Raising a lower bound with batches of operators: two C–H σ bonds of methyllithium with its C–H3, C–H4 and C–H5 bonds stretched to 1.25 Å

Methyllithium (CH₃Li, SMILES [Li]C), with its C–H3, C–H4 and C–H5 bonds stretched from 1.09 to 1.25 Å. We keep 4 electrons in 4 delocalized RHF/def2-SVP orbitals, named by their main parts, and freeze the other 8. Filled in the mean field: 1 = σ(C–H3) + σ(C–H5), 2 = σ(C–H3) − σ(C–H5). Empty: 3 = σ*(C–H3) − σ*(C–H5), 4 = σ*(C–H3) + σ*(C–H5).

Let a_p and b_p remove an up and a down electron from orbital p, and E_pq = a_p†a_q + b_p†b_q. Then H = Σ h_pq E_pq + ½ Σ (pq|rs) (E_pq E_rs − δ_qr E_ps) is defined by these rounded integrals, with h_pq = h_qp and (pq|rs) = (qp|rs) = (rs|pq). Any others are set to zero. That can drop small repulsion integrals, apart from their mean field, which we add to h. With that and the rounding, this H is only a model of the active space. Energies are in millihartree.
h11 = −1979, h22 = −1706, h33 = −1175, h44 = −1239, h14 = −195, h23 = −94
(11|11) = 546, (11|22) = 477, (11|33) = 477, (11|44) = 532, (22|22) = 466, (22|33) = 473, (22|44) = 473, (33|33) = 523, (33|44) = 494, (44|44) = 554
(12|12) = 130, (13|13) = 49, (14|14) = 115, (23|23) = 108, (24|24) = 68, (34|34) = 97
(11|14) = 75, (11|23) = 16, (22|14) = 30, (22|23) = 25, (33|12) = −2, (33|14) = 50, (33|23) = 61, (33|24) = 2, (33|34) = −2, (44|12) = 2, (44|13) = −2, (44|14) = 76, (44|23) = 17
(12|13) = −36, (12|24) = −59, (12|34) = 102, (13|24) = 53, (13|34) = −41, (14|23) = 81, (24|34) = −59

E₀ is the lowest energy of this finite-basis H for 4 electrons with total spin 0. ⟨H⟩ is linear in the moments γ_pq = ⟨E_pq⟩ and Γ(pq|rs) = ⟨E_pq E_rs⟩ − δ_qr γ_ps, the spin-free one- and two-electron reduced density matrices (RDMs). As H is real, we can take the state to be real, with γ_pq = γ_qp and Γ(pq|rs) = Γ(rs|pq) = Γ(qp|sr). Minimizing ⟨H⟩ over all values of the moments that meet a chosen set of necessary conditions is a semidefinite program, and gives a lower bound (the variational 2-RDM method, or bootstrap).

Our operators are the excitations E_pq, the triplet excitations M_pq = √6 b_p†a_q, the singlet pairs S_pq = b_q a_p + b_p a_q, the triplet pairs T_pq = √6 a_q a_p, the hole pairs S† and T†, and c_p = √2 a_p and c†. The square roots only clear fractions. Averaging a state over all directions of its spin leaves γ and Γ unchanged, so we always do so, for trial states too. Then γ and Γ determine the averages of our operators' products, through ⟨a_p†a_q⟩ = γ_pq/2, ⟨a_p†b_r†b_s a_q⟩ = [2Γ(pq|rs) + Γ(ps|rq)]/6 and ⟨a_p†a_r†a_s a_q⟩ = [Γ(pq|rs) − Γ(ps|rq)]/6, and the same with a and b exchanged.

The N-representability conditions that we impose are:
- Sum rules, two for the number of electrons and one for the total spin: Σ γ_pp = 4, Σ_r Γ(pq|rr) = 3γ_pq and Σ_r Γ(pr|rq) = 0.
- The square O†O has ⟨O†O⟩ ≥ 0 for every real combination O of the operators in a chosen basis, so that their moment matrix ⟨A†B⟩ is positive semidefinite. It has a block for each type of operator, and the constant 1 counts as type E. Complete blocks give the P (S, T), Q (S†, T†) and G (E, M) conditions.

For a cubic operator O, the three-body terms cancel in the anticommutator {O†, O} = O†O + OO†, which we take as its square. So ⟨{O†, O}⟩ ≥ 0 is one more condition on the same moments (Erdahl). Cubic operators in the basis get blocks of their own, with entries ⟨{A†, B}⟩. The blocks Ec and Ma hold the products E_pq c_r (spin 1/2) and M_pq a_r (spin 3/2), and if complete they give the T2 condition. Sc and Ta hold S_pq c_r (spin 1/2) and T_pq a_r (spin 3/2), and give T1. Not all are independent, as S_pq c_r + S_qr c_p + S_rp c_q = 0.

This H is small enough to diagonalize, so we do that first. To make a trial state, we take the main kets of the exact lowest state, and optimize and round their amplitudes. This trial state, which we don't normalize, gives an upper bound. In its kets, pq creates the singlet pair a_p†b_q† + a_q†b_p†, and pp creates a_p†b_p†.
ψ = 1000|11 22⟩ − 84|11 33⟩ − 72|22 44⟩ − 52|11 44⟩ + 46|12 34⟩ − 30|22 33⟩ + 13|33 44⟩ − 10|14 23⟩ + 5|11 23⟩ + 3|14 33⟩
Its energy is U ≈ −4746.800, and its correlation energy, counted from its first ket, is 37. The orbitals hold 1.98, 1.97, 0.03 and 0.03 electrons, each rounded separately. By the gap we mean U minus the lower bound, and by a gain or loss a rise or fall of the lower bound. We also use E₀ to judge our progress and decide when to stop.

We start with every linear and quadratic operator in the basis. The bound is then −4747.849.

For a large molecule, one solve for each operator is too slow, so here we add batches of up to 3. A candidate is an operator or small group that would give its block a negative eigenvalue at the minimizer, and its square is that of the lowest eigenvector. In each round we shortlist up to 80 candidates, by cheap estimates that use ψ. Choices are made before rounding, and ties or very near ties are broken arbitrarily. Gains, losses and computed bounds follow from the rounded gaps, so a very small gain or loss shows as zero. Moments, matrix entries, weights and other diagnostics are each rounded from unrounded values, so they can disagree in the last digits, or show as zero when small. Numbers are computed in floating point unless they are called proved. Proved bounds are rounded outwards, and the windows between them come from the printed numbers, as do percentages. By the minimizer we mean the optimal moments, taken near their analytic centre if they aren't unique.

If a square averages to −v at the minimizer, forcing it up to zero should raise the bound by about kv²/2, where k is its stiffness. A new operator often gains more than that, since it allows other squares too. One extra solve gives the stiffness of every square: 1/k = gᵀ(∇²Φ)⁻¹g, where g is the gradient of that average with respect to the independent moments, and Φ = −μ Σ log det is the interior-point solver's barrier, summed over the blocks and scalar inequalities, at the central path's point with μ = gap/200.

Candidates can overlap, if they push the minimizer the same way. With C_ij = g_iᵀ(∇²Φ)⁻¹g_j, the overlap of two is C_ij/√(C_ii C_jj), and a batch's joint estimate is the maximum of w·v − wᵀCw/2 over weights w ≥ 0. We fill batches in several ways: by violation per operator, by estimate per operator, by whatever adds most to the joint estimate per operator, and by estimate within each of the two most promising blocks, if that gives a full batch that is new. To offset the factors √6, we divide the violations in blocks Ma and Ta by 1.5 before comparing them. We then solve again for each batch and keep the best. The gains of single candidates and pairs are shown only for comparison, and the pairs are mostly those with the lowest and highest overlaps.

The dual solution is a certificate: it writes ⟨H⟩ as the bound plus nonnegative terms, such as weighted squares. A term's slack is its value in ψ, so the slacks add up to the gap and show where the bound, or ψ, falls short. In a tight certificate, an operator's square can therefore have a large weight only if the operator nearly annihilates ψ. A certificate's split into squares isn't unique, so squares that we quote in different places can come from different splits.

Round 1. The gap is 1.049.
The candidates in any of the batches:
add | lowest eigenvector of the enlarged matrix | eigenvalue −v | eigenvector's square in ψ | k | kv²/2 | gain
M11a3, M12a4 | 0.8 M11a3 + 0.5 M12a4 | −0.0047 | 0.00050 | 76000 | 0.84 | 0.518
M21a2 | M21a2 | −0.000048 | 0.0013 | 41000 | <0.001 | 0.000
S12c3, S22c4, S23c1 | 0.7 S12c3 + 0.6 S22c4 − 0.5 S23c1 | −0.0070 | 0.00082 | 33000 | 0.81 | 0.520
S33c2, S44c2 | 0.9 S33c2 − 0.5 S44c2 | −0.0062 | 0.00079 | 4600 | 0.088 | 0.158
Some pairs of them:
one | other | overlap | gain from both
M11a3, M12a4 | S12c3, S22c4, S23c1 | 0.93 | 0.554
M21a2 | S33c2, S44c2 | 0.34 | 0.158
S12c3, S22c4, S23c1 | S33c2, S44c2 | 0.06 | 0.590
The batches:
filled by | candidates | sum of estimates | joint estimate | gain
most violated | S33c2, S44c2; M21a2 | 0.088 | 0.087 | 0.158
highest estimates | M11a3, M12a4; M21a2 | 0.84 | 0.84 | 0.518
best joint estimate | M11a3, M12a4; M21a2 | 0.84 | 0.84 | 0.518
block Sc only | S12c3, S22c4, S23c1 | 0.81 | 0.81 | 0.520
We keep S12c3, S22c4 and S23c1. Since S22c4 takes an electron from the nearly empty orbital 4, and its adjoint puts an electron into the nearly full σ(C–H3) − σ(C–H5), both nearly annihilate ψ, and its square averages to only 0.10 there. The new certificate has S22c4 in the square of S12c3 + 0.98 S22c4 − 0.74 S23c1, with weight 51, and its cross terms with S22c4 supply 198 of the coefficient 204 of Γ(12|34) in ⟨H⟩.

Round 2. The gap is 0.529.
Terms with most slack, taking at most one from each block: the square of E12 + 0.9 E43 − 0.5 E24 + 0.45 E34 + … with weight 78 has 0.13; the square of S12c3 + 0.98 S22c4 − 0.74 S23c1 with weight 51 has 0.05; the square of M24 + 0.91 M13 + 0.25 M12 + 0.23 M34 + … with weight 30 has 0.045.
The candidates in any of the batches:
add | eigenvector | −v | in ψ | k | kv²/2 | gain
M12a4, M21a4, M41a2 | M21a4 + 0.3 M12a4 − 0.023 M41a2 | −0.0092 | 0.00066 | 4000 | 0.17 | 0.143
S11c3, S22c3 | 0.9 S22c3 − 0.4 S11c3 + … | −0.010 | 0.0036 | 1900 | 0.10 | 0.064
S11c4 | 0.9 S11c4 − 0.5 S22c4 − 0.1 S12c3 + 0.08 S23c1 | −0.010 | 0.0035 | 1700 | 0.085 | 0.079
S33c4 | 0.7 S22c4 + 0.6 S12c3 − 0.4 S23c1 + 0.022 S33c4 | −0.0014 | 0.00082 | 78000 | 0.076 | 0.110
S34c2 | 0.6 S22c4 − 0.6 S23c1 + 0.5 S12c3 + 0.2 S34c2 | −0.0013 | 0.00077 | 48000 | 0.041 | 0.073
Some pairs of them:
one | other | overlap | gain from both
M12a4, M21a4, M41a2 | S11c3, S22c3 | 0.97 | 0.143
M12a4, M21a4, M41a2 | S34c2 | −0.15 | 0.215
S11c3, S22c3 | S11c4 | 0.93 | 0.079
S11c4 | S33c4 | 0.30 | 0.241
The batches:
filled by | candidates | sum of estimates | joint estimate | gain
most violated | S11c4; S11c3, S22c3 | 0.185 | 0.095 | 0.079
highest estimates | S11c4; S33c4; S34c2 | 0.202 | 0.18 | 0.323
best joint estimate | S11c4; S34c2; S33c4 | 0.202 | 0.18 | 0.323
block Ma only | M12a4, M21a4, M41a2 | 0.17 | 0.17 | 0.143
We keep S11c4, S33c4 and S34c2.

Round 3. The gap is 0.206.
Terms with most slack: the square of E24 + 0.89 E13 − 0.4 E12 − 0.38 E43 + … with weight 155 has 0.07; the square of M13 + 0.79 M24 + 0.16 M12 + 0.12 M21 + … with weight 34 has 0.015.
The candidates in any of the batches:
add | eigenvector | −v | in ψ | k | kv²/2 | gain
M11a2, M32a3 | M11a2 + 0.2 M32a3 | −0.00083 | 0.000060 | 47000 | 0.016 | 0.025
S23c4 | 0.6 S12c3 + 0.5 S23c4 + 0.4 S22c4 + 0.4 S34c2 + … | −0.0010 | 0.00002 | 16000 | 0.008 | 0.007
S24c3 | 0.6 S24c3 − 0.6 S12c3 − 0.4 S22c4 + 0.3 S23c1 + … | −0.0012 | 0.00003 | 11000 | 0.008 | 0.007
S33c1 | 0.6 S34c2 + 0.5 S22c4 + 0.5 S12c3 + 0.3 S33c1 + … | −0.00060 | 0.00013 | 60000 | 0.011 | 0.018
S44c1 | 0.5 S22c4 + 0.5 S44c1 − 0.5 S11c4 + 0.4 S34c2 + … | −0.0016 | 0.00051 | 9400 | 0.012 | 0.019
Some pairs of them:
one | other | overlap | gain from both
M11a2, M32a3 | S33c1 | 0.01 | 0.042
S23c4 | S24c3 | 1.00 | 0.007
S23c4 | S33c1 | 0.53 | 0.028
S33c1 | S44c1 | 0.66 | 0.037
The batches:
filled by | candidates | sum of estimates | joint estimate | gain
most violated | S44c1; S24c3; S23c4 | 0.028 | 0.016 | 0.027
highest estimates | S44c1; S33c1; S23c4 | 0.031 | 0.016 | 0.091
best joint estimate | S44c1; M11a2, M32a3 | 0.028 | 0.024 | 0.044
We keep S23c4, S33c1 and S44c1. Since S33c1 takes an electron from the nearly empty orbital 3, and its adjoint puts an electron into the nearly full σ(C–H3) + σ(C–H5), both nearly annihilate ψ, and its square averages to only 0.10 there. The new certificate has S33c1 in the square of S23c1 − 0.96 S23c4 + 0.89 S33c1 + 0.3 S34c2 + …, with weight 41, and its cross terms with S33c1 supply 44 of the coefficient 204 of Γ(12|34) in ⟨H⟩.

Round 4. The gap is 0.115.
Slack in each block or other part of the certificate, leaving out any that rounds to zero: E 0.094, M 0.003, S 0.008, S† 0.004, Sc 0.006.
Terms with most slack: the square of E14 + 0.56 E23 + 0.11 E32 + 0.11 E41 + … with weight 305 has 0.059.
The candidates in any of the batches:
add | eigenvector | −v | in ψ | k | kv²/2 | gain
M32a3, M42a4 | 0.8 M32a3 + 0.6 M42a4 | −0.000068 | 0.000021 | 390000 | 0.001 | 0.005
S13c4 | 0.7 S12c3 + 0.5 S23c1 + 0.3 S33c1 − 0.07 S13c4 + … | −0.000026 | 0.000031 | 430000 | <0.001 | 0.001
S13c4, S14c3 | 0.7 S13c4 − 0.4 S22c4 − 0.4 S14c3 + 0.4 S11c4 + … | −0.00055 | 0.000059 | 1600 | <0.001 | 0.006
S14c3 | 0.7 S11c4 + 0.4 S33c1 − 0.4 S22c4 − 0.05 S14c3 + … | −0.000051 | 0.000055 | 200000 | <0.001 | 0.001
S22c1 | 0.7 S44c1 − 0.6 S23c1 + 0.4 S11c4 + 0.02 S22c1 + … | −0.00058 | 0.000039 | 64000 | 0.011 | 0.018
S34c1 | 0.6 S11c4 + 0.4 S12c3 + 0.4 S33c1 + 0.03 S34c1 + … | −0.000035 | 0.000038 | 370000 | <0.001 | 0.001
S44c2 | 0.6 S11c4 + 0.4 S33c1 + 0.4 S12c3 − 0.021 S44c2 + … | −0.000041 | 0.000043 | 310000 | <0.001 | 0.001
Some pairs of them:
one | other | overlap | gain from both
M32a3, M42a4 | S13c4 | −0.07 | 0.006
S13c4 | S22c1 | −0.09 | 0.020
S14c3 | S44c2 | 0.89 | 0.001
S34c1 | S44c2 | 0.92 | 0.001
The batches:
filled by | candidates | sum of estimates | joint estimate | gain
most violated | S22c1; S13c4, S14c3 | 0.011 | 0.011 | 0.029
highest estimates | S22c1; M32a3, M42a4 | 0.012 | 0.011 | 0.028
best joint estimate | S22c1; S13c4; S34c1 | 0.011 | 0.011 | 0.029
block Sc only | S22c1; S14c3; S44c2 | 0.011 | 0.011 | 0.024
We keep S13c4, S14c3 and S22c1. The new certificate has S22c1 in the square of S23c1 − 0.83 S23c4 − 0.69 S11c4 − 0.016 S22c1 + …, with weight 78.

Round 5. The gap is 0.086.
The candidates in any of the batches:
add | eigenvector | −v | in ψ | k | kv²/2 | gain
M22a3, M31a4, M43a4 | M43a4 + 0.2 M22a3 + 0.08 M31a4 | −0.00012 | 0.000035 | 800000 | 0.006 | 0.006
S11c3 | 0.9 S13c4 − 0.5 S14c3 + 0.2 S12c3 − 0.018 S11c3 + … | −0.000031 | 0.000025 | 2600000 | 0.001 | 0.002
S12c4 | 0.8 S13c4 − 0.5 S14c3 + 0.1 S12c3 + 0.04 S12c4 + … | −0.000067 | 0.000037 | 1300000 | 0.003 | 0.003
S14c2 | 0.9 S13c4 − 0.5 S14c3 − 0.1 S44c1 − 0.06 S14c2 + … | −0.000068 | 0.000038 | 1300000 | 0.003 | 0.004
S14c2, S24c1 | 0.6 S24c1 − 0.6 S44c1 − 0.4 S14c2 + 0.3 S33c1 + … | −0.00053 | 0.000026 | 2200 | <0.001 | 0.004
S44c2 | 0.7 S14c3 − 0.5 S11c4 − 0.2 S44c2 − 0.2 S44c1 + … | −0.000084 | 0.00010 | 60000 | <0.001 | 0.002
S44c3 | 0.9 S13c4 − 0.5 S14c3 − 0.1 S12c3 − 0.002 S44c3 + … | −0.000027 | 0.000085 | 3000000 | 0.001 | 0.001
Some pairs of them:
one | other | overlap | gain from both
S11c3 | S12c4 | 0.80 | 0.006
S12c4 | S14c2 | 0.95 | 0.004
S12c4 | S44c3 | −0.43 | 0.020
S14c2 | S44c3 | −0.45 | 0.021
The batches:
filled by | candidates | sum of estimates | joint estimate | gain
most violated | S14c2, S24c1; S44c2 | 0.000 | <0.001 | 0.009
highest estimates | S14c2; S12c4; S11c3 | 0.007 | 0.003 | 0.010
best joint estimate | S14c2; S44c3; S12c4 | 0.007 | 0.007 | 0.022
block Ma only | M22a3, M31a4, M43a4 | 0.006 | 0.006 | 0.006
We keep S12c4, S14c2 and S44c3.

With 15 operators added, the bound is −4746.864 and the gap is 0.064. We stop here, because little is left to gain in this way.

Gains from completing one block: Ec → 0.058; Ma → 0.006; Sc → 0.006; Ta → 0.000.
Completing every cubic block would leave a gap of 0.006.

Call an orbital full if it holds over 1.5 electrons in ψ, empty if under 0.5, and otherwise half-full. This is what the bound loses when a whole class of operators is taken out of the basis, leaving aside the constant and any linear operators:
block | takes electrons from | puts them into | operators | loss
Sc | empty, full, full | – | 6 | 0.132
Sc | empty, empty, full | – | 6 | 0.165
Sc | full, full, full | – | 1 | 0.021
Sc | empty, empty, empty | – | 2 | 0.037

The sum-of-squares certificate for the conditions that we chose, rounded to rational numbers and verified in exact arithmetic, proves E₀ ≥ −4746.864. These are some of its main squares:
weight | operator | slack
97 | S11† + 0.8 S22† + 0.11 S44† + 0.1 S33† + … | 0.002
105 | S34c2 + 0.57 S23c4 + 0.38 S33c1 + 0.24 S12c3 + … | 0.001
87 | S13c4 − 0.53 S14c3 − 0.35 S14c2 − 0.14 S12c4 + … | 0.004
83 | S23c1 − 0.86 S11c4 − 0.34 S23c4 + 0.26 S22c4 + … | 0.003
54 | S23c4 − 0.72 S33c1 − 0.58 S11c4 + 0.57 S44c1 + … | 0.001
34 | S12c3 + 0.5 S22c4 + 0.27 S11c4 + 0.26 S44c1 + … | 0.0003
To see why S11† and S44† go together, note that S11†|22 44⟩ = S44†|11 22⟩. These kets have amplitudes −72 and 1000 in ψ, so they cancel in S11† + 0.072 S44†. Its square averages to 0.0037 in ψ, against 0.024 for S11† alone.

With the trial state, we have proved −4746.864 ≤ E₀ ≤ −4746.799, a window of 0.065, or 0.18% of ψ's correlation energy. Our earlier diagonalization gave E₀ ≈ −4746.806, so the lower bound is off by 0.058 and the upper by 0.007.